Bose–Hubbard model on the triangular lattice at filling 2/3

Each site of the infinite triangular lattice holds any number of bosons, n = b†b. A site has 6 neighbours.
H = −Σ_⟨ij⟩ K_ij + Σ u_i, with K_ij = b_i†b_j + h.c. and u = 5n(n − 1).
Bound e, the lowest energy per site at mean density ⟨n⟩ = 2/3.

Bounds and percentage ranges are rounded outwards (lower ends down, upper ends up). Gaps and other percentages come from the printed numbers.

Anderson's bound writes H as a sum of overlapping cluster Hamiltonians h, each at least its lowest level. A chemical potential handles the density: replacing u by v = u + 2n shifts e by 4/3. Each h conserves N = Σ n, so small N can be diagonalized (levels at or near the minimum are rounded down, to certified floors). For the tail of large N, h is bounded by a sum of one-site floors, since ±K_ij ≤ n_i + n_j.
A bond has h = −K₁₂ + (1/6)(v₁ + v₂). On |1, 1⟩, |2, 0⟩ (symmetrized) it is [2/3, −2; −2, 7/3]. For N = 0…2 the lowest levels are 0, −0.6667, −0.6667. For whole n the floor is (5/6)n² − 1.5n ≥ n − 5/3 on each end, so h ≥ N − 10/3, which is at least −0.3334 from N = 3 on. So e ≥ −4/3 + 3 × (−0.6667) ≥ −3.334.

For the star of bonds around a site, let h be 0.55u + 0.91n at the centre, plus the mean of 0.45u + 1.15n − 3K over its 6 neighbours. For N = 0…8 the lowest levels are 0, −0.725, −1.128, −1.369, −1.4842, −1.4845, −1.37, −1.133, −0.767, and none is below −0.272 from there to N = 12. For whole n the floor is 2.75n² − 4.84n ≥ 0.6n − 2.69 on the centre and 0.375n² − (41/60)n ≥ 0.6n − 16/15 on each of 6 tips, so h ≥ 0.6N − 9.09, which is at least −1.29 from N = 13 on. The stars add up to H with u replaced by u + 2.06n, so e ≥ −103/75 − 1.4845 ≥ −2.858.

Trial states bound e from above. The best Gutzwiller product of one-site states that was found has probabilities P(0), P(1), … ≈ 0.416, 0.505, 0.076, 0.003, <0.001, … with |⟨b⟩| = 0.76. From its unrounded amplitudes, on-site energy 0.86 and hopping −3.494 give e ≤ −2.634. Products of clusters of 2 sites, holding 1/6 of the bonds, give −2.642. Those of 3 sites, holding 1/3 of the bonds, give −2.653. Those of 4 sites, holding 5/12 of the bonds, give −2.658.

In the table, a cluster's bonds first have equal weights within a class, each with its share of its ends. Then each u, n and bond gets its own weight. The chemical potential is optimized for every entry. Sectors up to the listed N are certified one by one, on symmetric states, which hold the lowest level by Perron–Frobenius. A double star is a bond and every bond that touches it. A star's rim is the bonds among its tips. An asterisk means that the tail's floor is reached, so a higher N could do better. Gaps from the reweighted bounds to −2.658 are relative to T = 3.50, the size of the hopping energy in the cluster product.
clusters | sites | N ≤ | states in the largest sector | e ≥ (equal) | e ≥ (reweighted) | gap | seconds
bonds | 2 | 24 | 13 | −3.334 | −3.334 | 19% | 0.04
triangles | 3 | 5 | 5 | −3.221 | −3.221 | 16% | 0.02
two triangles on one bond | 4 | 7 | 40 | −3.014 | −3.012 | 10% | 0.07
stars | 7 | 13 | 298 | −2.861 | −2.858 | 5.7% | 0.3
stars with their rims | 7 | 13 | 2481 | −2.879 | −2.858 | 5.7% | 0.6
double stars | 10 | 17 | 74047 | −2.821 | −2.814* | 4.5% | 27

For the double stars, leaving the weights of n, of u or of the bonds unoptimized gives −2.814, −2.818 or −2.819. With all weights free, also making equivalent sites agree on every P(n) up to n = 4 gives −2.813. Thus −2.813 ≤ e ≤ −2.658, and the Gutzwiller bound is too high by 0.68% to 5.2% of T.

With the hopping scaled by s, using reweighted stars with their rims:
s | e ≥ | Gutzwiller e ≤ | its largest |⟨b⟩|
1/4 | −0.496 | −0.414 | 0.58
1/2 | −1.177 | −1.023 | 0.68
3/4 | −1.983 | −1.787 | 0.74
5/4 | −3.771 | −3.526 | 0.78
3/2 | −4.706 | −4.445 | 0.79
2 | −6.616 | −6.329 | 0.80
As e is concave in s, the true hopping energy at s = 1 is at least (−6.616 + 2.658)/1 = −3.958 and at most (−2.658 + 1.177)/0.5 = −2.962.